A one-dimensional cluster A₂B₂C with contact forces

The real line holds two bosons A of mass 1, two bosons B of mass 4 and one particle C of mass 1. H = Σpᵢ²/2mᵢ + Σgᵢⱼδ(xᵢ − xⱼ) over ten pairs (ħ = 1), where g(AA) = 1, g(AB) = −2, g(AC) = 1, g(BB) = 1 and g(BC) = −1. Is A₂B₂C stable, and where is the bottom E of its spectrum?

Decimal bounds are rounded outwards (lower ones down, upper ones up). Percentages come from the printed bounds.

A pair of reduced mass μ has the cusp exp(−κ|x|), with κ = −μg: κ(AA) = −1 × 1/2 = −1/2, κ(AB) = 2 × 4/5 = 8/5, κ(AC) = −1 × 1/2 = −1/2, κ(BB) = −1 × 2 = −2 and κ(BC) = 1 × 4/5 = 4/5. So AB is bound at −½ × 8/5 × 2 = −8/5 and BC is bound at −½ × 4/5 × 1 = −2/5.

Hall–Post: the internal kinetic energy is the sum of the pairs' relative ones with weights (mᵢ + mⱼ)/11, and each weight divides that pair's energy. Dropping the AA, AC and BB repulsion leaves E ≥ −4 × (8/5)/(5/11) − 2 × (2/5)/(5/11) = −396/25 = −15.8400.

Barta: E is at least the least Hψ/ψ of any positive ψ. The product ψ of the ten cusps cancels every δ, and decays in each gap at the rate a = Σκ of the pairs spanning it. With vᵢ = −∂ᵢ ln ψ/mᵢ, the 16 orderings up to reflection have
ordering | a | v | Hψ/ψ = −Σ½mv² | probability, rounded to sum to 1
AABBC | 11/5, 27/5, 1, 3/5 | −11/5, −16/5, 11/10, 1/10, 3/5 | −254/25 | 0.0428
AABCB | 11/5, 27/5, 1, 2 | −11/5, −16/5, 11/10, −1, 1/2 | −274/25 | 0.0128
AACBB | 11/5, 27/5, 8, 2 | −11/5, −16/5, −13/5, 3/2, 1/2 | −398/25 | 0.0016
ABABC | 11/5, 1, 1, 3/5 | −11/5, 3/10, 0, 1/10, 3/5 | −14/5 | 0.2310
ABACB | 11/5, 1, 1, 2 | −11/5, 3/10, 0, −1, 1/2 | −18/5 | 0.0693
ABBAC | 11/5, 1, 19/5, 3/5 | −11/5, 3/10, −7/10, 16/5, 3/5 | −222/25 | 0.0608
ABBCA | 11/5, 1, 19/5, 11/5 | −11/5, 3/10, −7/10, 8/5, 11/5 | −182/25 | 0.0166
ABCAB | 11/5, 1, 1, 2 | −11/5, 3/10, 0, −1, 1/2 | −18/5 | 0.0693
ABCBA | 11/5, 1, 1, 11/5 | −11/5, 3/10, 0, −3/10, 11/5 | −26/5 | 0.0315
ACABB | 11/5, 19/5, 8, 2 | −11/5, −8/5, −21/5, 3/2, 1/2 | −438/25 | 0.0023
ACBAB | 11/5, 19/5, 1, 2 | −11/5, −8/5, 7/10, −1, 1/2 | −142/25 | 0.0182
BAABC | 2, 1, 1, 3/5 | −1/2, 1, 0, 1/10, 3/5 | −6/5 | 0.2541
BAACB | 2, 1, 1, 2 | −1/2, 1, 0, −1, 1/2 | −2 | 0.0763
BABAC | 2, 1, 19/5, 3/5 | −1/2, 1, −7/10, 16/5, 3/5 | −182/25 | 0.0669
BACAB | 2, 1, 1, 2 | −1/2, 1, 0, −1, 1/2 | −2 | 0.0381
BBAAC | 2, 8, 19/5, 3/5 | −1/2, −3/2, 21/5, 16/5, 3/5 | −478/25 | 0.0084
The least value, in BBAAC, proves E ≥ −478/25 = −19.1200. The probabilities go as 1/Πa, halved for ABCBA and BACAB with no separate mirror image, and averaging with their unrounded values gives E ≤ −3.8951.

The v need not be a gradient. Squaring ∂ᵢ + mᵢvᵢ proves E ≥ −max Σ½mv² whenever the separation speeds of two neighbours, before and after their exchange, add up to at least −2g: −2 for AA, 4 for AB, −2 for AC, −2 for BB and 2 for BC. The optimum rounds to this, with v reversed and negated in mirror images.
ordering | v | Σ½mv²
AABBC | −1.59, −2.59, 0.98, −0.02, 0.37 | 6.60815
AABCB | −1.59, −2.59, 0.42, −0.79, 0.82 | 6.62775
AACBB | −0.81, −1.81, −2.12, 1.09, 0.09 | 6.6057
ABABC | −2.75, −0.49, −0.06, 1.04, 0.61 | 6.6125
ABACB | −2.29, −0.41, 0.58, −1.27, 1.16 | 6.6241
ABBAC | −2.36, 0.48, −0.52, 2.38, 0.15 | 6.62985
ABBCA | −2.59, 0.45, −0.55, 1.38, 1.61 | 6.6123
ABCAB | −2.59, −0.42, −0.16, −0.31, 1.19 | 6.5999
ABCBA | −2.57, −0.07, 0, 0.07, 2.57 | 6.6245
ACABB | −0.56, −1.05, −2.74, 1.04, 0.04 | 6.62825
ACBAB | −2.26, −1.83, −0.09, 0.13, 1.09 | 6.6291
BAABC | −1.3, 0.44, −0.56, 1.18, 0.62 | 6.6106
BAACB | −1.09, 1.03, 0.03, −1.39, 1.17 | 6.61095
BABAC | −1.15, 0.01, 0.42, 2.68, 0.25 | 6.6203
BACAB | −1.25, 0.58, 0, −0.58, 1.25 | 6.5864
BBAAC | −0.02, −1.02, 2.57, 1.57, 0.06 | 6.6183
In ABBAC, for instance, AB has 2.84 + 1.16 = 4 with BABAC, BB has 2 × (−1) = −2, BA has 2.9 + 1.1 = 4 with ABABC and AC has −2.23 + 0.23 = −2 with ABBCA. Hence E ≥ −6.62985.

For an upper bound, let the rate in a gap depend freely on the two groups that it separates: a = 2.3 for A–AB₂C, 3.4 for B–A₂BC, 0.48 for C–A₂B₂, 5.2 for A₂–B₂C, 2.7 for AB–ABC, 3.2 for AC–AB₂, 6.4 for B₂–A₂C and 2.9 for BC–A₂B.
ordering | probability | v | Σ½mv² | contacts Σga
AABBC | 0.1038 | −2.3, −2.9, 0.575, 0.605, 0.48 | 8.359 | 2.3 − 10.4 + 2.9 − 0.48 = −5.68
AABCB | 0.0147 | −2.3, −2.9, 0.575, −0.5, 0.85 | 9.081 | 2.3 − 10.4 − 2.9 − 3.4 = −14.4
AACBB | 0.0066 | −2.3, −2.9, −1.2, 0.75, 0.85 | 10.14 | 2.3 + 5.2 − 6.4 + 3.4 = 4.5
ABABC | 0.1999 | −2.3, −0.1, −0.2, 0.605, 0.48 | 3.532 | −4.6 − 5.4 − 5.8 − 0.48 = −16.28
ABACB | 0.0282 | −2.3, −0.1, −0.2, −0.5, 0.85 | 4.255 | −4.6 − 5.4 + 2.9 − 3.4 = −10.5
ABBAC | 0.1811 | −2.3, −0.1, −0.125, 2.72, 0.48 | 6.511 | −4.6 + 2.7 − 6.4 + 0.48 = −7.82
ABBCA | 0.0378 | −2.3, −0.1, −0.125, 0.9, 2.3 | 5.746 | −4.6 + 2.7 − 3.2 + 2.3 = −2.8
ABCAB | 0.0303 | −2.3, −0.1, 0, −0.7, 0.85 | 4.355 | −4.6 − 2.7 + 2.7 − 6.8 = −11.4
ABCBA | 0.0224 | −2.3, −0.1, 0, 0.1, 2.3 | 5.330 | −4.6 − 2.7 − 2.7 − 4.6 = −14.6
ACABB | 0.0108 | −2.3, −0.9, −3.2, 0.75, 0.85 | 10.74 | 2.3 + 3.2 − 12.8 + 3.4 = −3.9
ACBAB | 0.0256 | −2.3, −0.9, 0.125, −0.7, 0.85 | 4.771 | 2.3 − 3.2 − 5.4 − 6.8 = −13.1
BAABC | 0.1352 | −0.85, 0.7, −0.2, 0.605, 0.48 | 2.557 | −6.8 + 2.7 − 5.8 − 0.48 = −10.38
BAACB | 0.0191 | −0.85, 0.7, −0.2, −0.5, 0.85 | 3.280 | −6.8 + 2.7 + 2.9 − 3.4 = −4.6
BABAC | 0.1225 | −0.85, 0.7, −0.125, 2.72, 0.48 | 5.536 | −6.8 − 5.4 − 6.4 + 0.48 = −18.12
BACAB | 0.0103 | −0.85, 0.7, 0, −0.7, 0.85 | 3.380 | −6.8 + 2.7 + 2.7 − 6.8 = −8.2
BBAAC | 0.0517 | −0.85, −0.75, 3.2, 2.72, 0.48 | 11.50 | 3.4 − 12.8 + 3.2 + 0.48 = −5.72
The unrounded entries give E ≤ −5.4886, and sums of 3, 8 and 24 such functions, with identical particles told apart and then symmetrized, give −5.6194, −5.7224 and −5.7827 (2.3 s).

Against E ≤ −5.7827, relative gaps are 174% for Hall–Post, 231% for Barta and 14% for the unrounded v, whose bound is −6.6186 (20 ms). Dropping the AA repulsion lowers that to −7.655. Dropping the AC repulsion lowers that to −7.657. Dropping the BB repulsion lowers that to −7.509.

The same bound on the fragments gives thresholds of at least −6.5490 for C + A₂B₂, at least −4.0784 for A + AB₂C, at least −3.6942 for AC + AB₂, at least −3.2745 for AB + ABC, at least −3.0142 for BC + A₂B, at least −2.6149 for B + A₂BC, at least −0.9236 for A₂ + B₂C and 0 for B₂ + A₂C. The upper bound is not below the value for C + A₂B₂, so stability is left open.